Choosing moments to bound the energy of a seven-site cluster with 10 bonds in the Hubbard model

The seven sites have one orbital each, and the 10 bonds are 1–2–3–4–5, 1–5, 1–6, 1–7, 2–6, 3–6 and 3–7. The Hamiltonian is H = −t Σ hᵢⱼ + U Σ nᵢ↑nᵢ↓, where hᵢⱼ = Σσ (c†ᵢσ cⱼσ + h.c.) hops along a bond. Here t = 1 and U = 8, so energies are in units of t.

E₀ is the lowest energy of this finite lattice model with four electrons. Which of 11 families of constraints raise a lower bound on it most cheaply?

Bounds are rounded outwards (lower ones down, upper ones up), and in the table of candidates, shares between 1.5% and 2% are rounded down. Unless stated otherwise, gaps and percentages come from the printed numbers.

The one-electron levels are −3.069, −1, −0.618, −0.278, 1, 1.618 and 2.346, so four free electrons close a shell below a gap of 0.382, at a total of −8.14. With the interaction, the best determinant found, with Sᶻ = 1, gives E₀ ≤ −5.378, and a Lanczos vector of spin 1 over 441 determinants gives E₀ ≤ −6.144. Their difference, 0.766, serves as the correlation energy.

A ground state makes the matrix ⟨A†B⟩ positive semidefinite for A, B in any list of operators, and has ⟨A†(Σnᵢ − 4)⟩ = 0, so the least ⟨H⟩ under these conditions is a lower bound. The first list has 1, cᵢσ, nᵢ, nᵢ↑nᵢ↓, cᵢ↑cᵢ↓, the spins Sᵢ and their adjoints. Averaging over spin rotations and the four permutations of the sites that preserve H leaves 75 unknown moments, and the bound is −8.138, which up to rounding is no better than dropping the interaction. No state has the optimal moments found. They make site 4 empty, single and double with probabilities p₀ = 0.102, p₁ = 0.898 and p₂ = 0.000, for which Cauchy–Schwarz limits √(⟨h₃₄⟩² + ⟨h₄₅⟩²) to √(8p₁)(√p₀ + √p₂) = 0.86, yet they have √(0.406² + 1.796²) = 1.84.

At site 2 the equations of motion are
  [c₂↑, H] = −c₁↑ − c₃↑ − c₆↑ + 8n₂↓c₂↑,
  [n₂↓c₂↑, H] = 8n₂↓c₂↑ − (n₂↓c₁↑ − S⁻₂c₁↓ + c†₁↓c₂↑c₂↓) − (n₂↓c₃↑ − S⁻₂c₃↓ + c†₃↓c₂↑c₂↓) − (n₂↓c₆↑ − S⁻₂c₆↓ + c†₆↓c₂↑c₂↓).
They suggest some of these 11 candidates, each taken together with adjoints, spin-rotated images and i ↔ j:
- Hubbard operators: nᵢ↓cᵢ↑ on the 7 sites
- bond hops: c†ᵢσ cⱼσ′ on the 10 bonds
- bond pairs: cᵢσ cⱼσ′ on the 10 bonds
- spin-dressed electrons: Sᶻᵢcⱼ↑ + S⁻ᵢcⱼ↓ on the 10 bonds
- charge-dressed electrons: nᵢcⱼ↑ on the 10 bonds
- pair-dressed holes: c†ⱼ↓cᵢ↑cᵢ↓ on the 10 bonds
- spin twists: Sᵢ×Sⱼ on the 10 bonds
- spin-dressed Hubbard operators: Sᶻᵢ(nⱼ↓ − ½)cⱼ↑ + S⁻ᵢ(nⱼ↑ − ½)cⱼ↓ on the 10 bonds
- distant hops: c†ᵢσ cₖσ′ on the 11 pairs i, k two bonds apart
- distant pairs: cᵢσ cₖσ′ on the 11 pairs i, k two bonds apart
- three-site operators: the spin-½ parts of c†cc, one factor per site, on the 17 connected triples

Each round tries every candidate left. The table gives the share of the remaining gap that it closes, and in brackets the moments that it adds. Of those that close at least 2% and a third of the round's largest share, the best per added moment is kept. A row ends when its family is kept. We stop after six rounds. Figures for sets whose bounds aren't printed use unrounded values.

candidate | round 1 | round 2 | round 3 | round 4 | round 5 | round 6
Hubbard operators | 52% (27)
bond hops | 35% (117) | 4% (109) | 1.7% (89) | 7% (89) | 1% (71) | 5% (7)
bond pairs | 12% (60) | 0% (52) | 0% (44) | 0.3% (44) | <0.1% (36) | 1% (5)
spin-dressed electrons | 0% (101) | 56% (118)
charge-dressed electrons | 7% (100) | 25% (117) | 21% (176) | 21% (246)
pair-dressed holes | 39% (91) | 7% (116) | 13% (171) | 8% (241) | 9% (300) | 34% (267)
spin twists | 0% (15) | 0% (15) | 0% (15) | 0.3% (7) | 0.1% (7) | 0% (7)
spin-dressed Hubbard operators | 0% (121) | 29% (118) | 29% (156)
distant hops | 3% (125) | 3% (116) | 1% (94) | 5% (94) | 4% (78) | 3% (18)
distant pairs | 0.5% (67) | 3% (58) | 1.7% (58) | 2% (58) | 5% (58) | 1.8% (0)
three-site operators | 4% (738) | 31% (873) | 57% (1035) | 61% (1352) | 71% (1330)

round | added | moments | largest block | seconds for the kept set | E₀ ≥ | gap/correlation energy
1 | Hubbard operators | 102 | 8 | 0.05 | −7.092 | 124%
2 | spin-dressed electrons | 220 | 16 | 0.1 | −6.564 | 55%
3 | spin-dressed Hubbard operators | 376 | 24 | 0.2 | −6.441 | 39%
4 | charge-dressed electrons | 622 | 32 | 0.6 | −6.379 | 31%
5 | three-site operators | 1952 | 65 | 11 | −6.212 | 8.9%
6 | pair-dressed holes | 2219 | 73 | 14 | −6.189 | 5.9%

The spin-dressed electrons work together with the Hubbard operators: they raise the bound by under 0.001 in round 1, but by 0.528 in round 2. Once the Hubbard operators are in, the gain from pair-dressed holes falls from 0.785 to 0.065. Leaving one family out of the final set multiplies its gap by 4.3 (Hubbard operators), 2.7 (spin-dressed electrons), 1.22 (spin-dressed Hubbard operators), 2.2 (charge-dressed electrons), 4.8 (three-site operators) and 1.51 (pair-dressed holes).

Here are some uncertified moments of the optima found, beside the symmetry-averaged trial state's. Spin correlations are left out where the energy needn't fix them yet.

moment | round 1 | round 2 | round 6 | trial state
⟨n₁⟩ | 0.690 | 0.593 | 0.610 | 0.633
⟨n₂⟩ | 0.474 | 0.524 | 0.512 | 0.494
⟨n₄⟩ | 0.707 | 0.647 | 0.686 | 0.711
⟨n₇⟩ | 0.258 | 0.472 | 0.384 | 0.324
⟨n₁↑n₁↓⟩ | 0.013 | 0.014 | 0.020 | 0.023
⟨n₂↑n₂↓⟩ | 0.006 | 0.011 | 0.013 | 0.013
⟨n₄↑n₄↓⟩ | 0.003 | 0.004 | 0.003 | 0.003
⟨n₇↑n₇↓⟩ | 0.002 | 0.004 | 0.003 | 0.002
⟨h₁₂⟩ | 0.715 | 0.681 | 0.681 | 0.699
⟨h₁₅⟩ | 0.791 | 0.614 | 0.662 | 0.679
⟨h₁₇⟩ | 0.590 | 0.658 | 0.612 | 0.605
⟨h₂₆⟩ | 0.948 | 0.978 | 0.924 | 0.895
⟨h₄₅⟩ | 0.896 | 0.818 | 0.610 | 0.531
⟨S₁·S₂⟩ | – | −0.090 | −0.085 | −0.089
⟨S₁·S₅⟩ | – | −0.030 | −0.007 | 0.002
⟨S₁·S₇⟩ | – | −0.079 | −0.049 | −0.038
⟨S₂·S₆⟩ | – | −0.085 | −0.111 | −0.107

The mean occupations per one-electron orbital, each rounded on its own, are:

level | round 1 | round 2 | round 6 | trial state
−3.069 | 1.859 | 1.807 | 1.786 | 1.782
−1.000 | 1.210 | 1.137 | 1.035 | 0.982
−0.618 | 0.877 | 0.637 | 0.817 | 0.962
−0.278 | 0.054 | 0.346 | 0.200 | 0.109
1.000 | 0.000 | 0.035 | 0.049 | 0.047
1.618 | 0.0004 | 0.023 | 0.057 | 0.058
2.346 | 0.001 | 0.015 | 0.056 | 0.061

With the multipliers checked in interval arithmetic, the families kept give −6.189 ≤ E₀ ≤ −6.144. For other values of U, here is the bracket with the first list and Hubbard operators, and the share of it that one more family closes.

U | −8 | −2 | 1 | 2 | 4 | 16
E₀ ≤ | −18.612 | −9.887 | −7.553 | −7.123 | −6.625 | −5.764
E₀ ≥ | −19.165 | −10.212 | −7.738 | −7.564 | −7.347 | −6.852
bond hops | 0% | 0% | 5% | 1% | 1% | 7%
bond pairs | 0% | 0% | 0% | 0% | 0% | 0%
spin-dressed electrons | 12% | 28% | 68% | 59% | 56% | 54%
charge-dressed electrons | 35% | 41% | 36% | 25% | 23% | 27%
pair-dressed holes | 12% | 14% | 21% | 10% | 8% | 5%
spin twists | 0% | 0% | 0% | 0% | 0% | 0%
spin-dressed Hubbard operators | 5% | 8% | 25% | 20% | 22% | 37%
distant hops | 0% | 0% | 0% | 1% | 2% | 2%
distant pairs | 0% | 0% | <0.1% | 1% | 3% | 2%
three-site operators | 15% | 32% | 33% | 27% | 29% | 30%